Ground state of 19 particles with the logarithmic repulsion −ln r on a ring torus

19 identical classical particles lie on the torus (ρ − 2)² + z² = 1 (ρ is the distance from the z axis). Each of the 171 pairs adds v = −ln r, with r the straight-line distance. Enclose the lowest energy E₀ over all configurations.

Bounds are rounded outwards (lower ones down, upper ones up). Gaps come from the printed bounds.

The tangent in r² at r = 4.36 gives v ≥ −0.97248 − 0.026303r² (rounded outwards). All points lie in a ball of squared radius 9, so Σ_pairs r² ≤ 3249, and E₀ ≥ −251.8. A regular 19-gon at ρ = 3 has the distances 0.988, 1.948, 2.856, 3.685, 4.414, 5.023, 5.495, 5.816, 5.98. Unrounded, they give v = 0.012510, −0.66690, −1.0493, −1.3043, −1.4849, −1.6140, −1.7038, −1.7607, −1.7883, so E₀ ≤ −215.83.

The best of 600 numerical descents (point group C2), with its particles grouped by place on the meridian, and with distances and energies from the unrounded positions:
particles | ρ | z | azimuths φ (°) | nearest r | Σv within
9 | 2.84 to 2.91 | 0.41 to 0.54 | 0 59 93 131 169 207 245 283 320 | 1.23 to 1.31 | −47.819
1 | 3 | 0 | 37 | 1.229 | 0
9 | 2.84 to 2.91 | −0.54 to −0.41 | 14 73 113 150 188 226 264 302 340 | 1.23 to 1.31 | −47.819
Pairs between rows add −11.480 (1 with 2), −98.846 (1 with 3), −11.480 (2 with 3). The total, verified and rounded up, gives E₀ ≤ −217.444.

Let K(x, x′) = Σ_m K_m(s, s′) cos m(φ − φ′), s being the place on the meridian. If each K_m is a positive semidefinite form in a few functions of s, then Σ_ij K, with i = j included, is a sum of squares. Subtracting it and sharing the one-body terms among the pairs gives E₀ ≥ 171 min [v − 2K(x, x′) + W(x) + W(x′)] with W = −K(x, x)/18. With functions adapted to the trial configuration above, a semidefinite program picks K at sampled positions, and the minimum is then bounded rigorously on small cells that cover all positions. Its dual, the relaxed optimum, is a pair distribution that no configuration need have. The table gives its (uncertified) particle count and mean z in zones cut midway between the rows above, omitting zones with under 0.01 and merging neighbours whose means nearly coincide. Gaps are relative to 19a|v′(a)| = 19.0, with a = 1.31 the median nearest distance.
functions for m = 0, 1, … | relaxed optimum | lower bound | gap | seconds
4 2 1 1 | 0.04 at 0.45, 18.93 at −0.01, 0.03 at −0.47 | −227.34 | 52% | 5.6
4 3 2 2 1 1 | 0.12 at 0.33, 18.76 at ≈0, 0.12 at −0.31 | −220.63 | 17% | 8.0
6 5 5 3 3 2 1 1 | 9.3 at 0.35, 0.2 at 0.08, 9.5 at −0.34 | −218.181 | 3.9% | 8.2
8 7 7 6 5 4 3 3 2 2 1 1 | 9.5 at 0.45, 9.5 at −0.45 | −217.530 | 0.45% | 10
12 11 9 9 9 7 6 5 4 4 3 3 2 2 1 1 | 9.5 at 0.45, 9.5 at −0.45 | −217.526 | 0.43% | 17

A harmonic costs nothing on a thin ring where its own sum vanishes. On the trial's first row of 9, the unrounded angles give Σ_ij cos m(φ − φ′) = 0.28, 0.36, 0.44, 0.54, 0.74, 1.07, 1.48, 3.28, 32.57, 40.43, 4.85, 1.94, 1.2, 0.57 for m = 1 to 14. Of the best kernel's gap of 0.082 (with shares from unrounded values), 25% is the trial's Σ_ij K, led by m = 3 (5%), m = 4 (4%) and m = 2 (3%). Passing from sampled positions to whole cells loses 21%, and the rest is pairs above the minimum.

In all, −217.526 ≤ E₀ ≤ −217.444, a gap of 0.43% against the tangent's 181%.